Extinction rate of a population with splitting and death by isolation

Each site of an infinite chain is empty (0) or holds a particle (1). Strings of adjacent sites change as follows:
1 → 0 at rate 1
010 → 101 at rate 2
010 → 000 at rate 1.5
Bound the gap α above the empty state: the supremum of the rates at which the mean particle number decays exponentially from every finite start.

Bounds are rounded outwards (lower ones down, upper ones up). Percentages come from the printed bounds.

Let [w] count the occurrences of a pattern w, with * for any site, and let a prime denote the expected rate of change. Empty sites can be eliminated, as in [10] = [1] − [11]. Then
[1]′ = −0.5[1] − [11] + 0.5[111]
[11]′ = −2[11] + 4[1*1] − 4[111] − 2[1*11] − 2[11*1] + 4[1111]
[1*1]′ = 2[1] − 4[11] − 9[1*1] + 9[111] + 4[1**1] + 1.5[1*11] + 1.5[11*1] − 7[1111] − 2[1**11] + 2[1*111] − 2[11**1] + 2[111*1]
[111]′ = −3[111] + 2[1*11] + 2[11*1] − 4[1111] − 4[11*11] + 4[11111]

Lower bounds. These equations need not close. It is enough to find a combination F, at least a multiple of the particle number, with F′ ≤ −γF in every finite configuration; then α ≥ γ.
- F = [1] has F′ = −0.5[1] − [11] + 0.5[111]. On the configurations 1, 11, 101, 111, 1001, 1011, 1101, 1111, −F′/F is 0.50, 1.00, 0.50, 1.00, 0.50, 0.83, 0.83, 1.00. In general −F′ − 0.5F = 0.5[11] + 0.5[011] ≥ 0, so α ≥ 0.5.
- F = 15[1] − 4[11] − 2[1*1] + 2[111] = 11[1] + 2[01] + 2[001] has F′ = −11.5[1] + [11] + 2[1*1] − 0.5[111] − 8[1**1] + 9[1*11] + 9[11*1] − 10[1111] + 4[1**11] − 4[1*111] + 4[11**1] − 8[11*11] − 4[111*1] + 8[11111]. On the configurations 1, 11, 101, 111, 1001, 1011, 1101, 1111, −F′/F is 0.77, 0.85, 0.75, 0.84, 1.03, 0.78, 0.78, 0.83. In general −F′ − 0.73F = 0.01[1] + 0.46[11] + 0.54[001] + 0.5[111] + [1001] + [1100] + [00011] + 4[01001] + 3[10010] ≥ 0, so α ≥ 0.73.

Upper bounds. Ending the process once its particles span more than 3 sites only speeds the decay. The shapes 1, 11, 101, 111 then have the generator G = [[−4.5,0,2,0], [2,−2,0,0], [5,0,−9,0], [0,2,1,−3]]. The vector f = (0, 2, 0, 4) has −Gf = (0, 4, 0, 8) ≤ 2.00f, so α ≤ 2.00. Widths 2, 4, 6, 9, 12 with f optimized give 2.00, 1.31, 0.930, 0.830, 0.8114 (the last in 3 s).

An F with F′ ≥ −γF likewise gives α ≤ γ. Linear programs over the patterns up to each length, verified in integers, give:
length | α ≥ | α ≤ | seconds
1 | 0.500 | 1.00 | 0.2
2 | 0.500 | 0.942 | 0.2
3 | 0.756 | 0.891 | 0.2
4 | 0.787 | 0.850 | 0.2
5 | 0.8037 | 0.831 | 0.3
6 | 0.8064 | 0.820 | 0.7
8 | 0.8070 | 0.8112 | 13

So 0.8070 ≤ α ≤ 0.8112, a width of 0.52% of the upper bound. Counts of single sites reach 62% of the upper bound.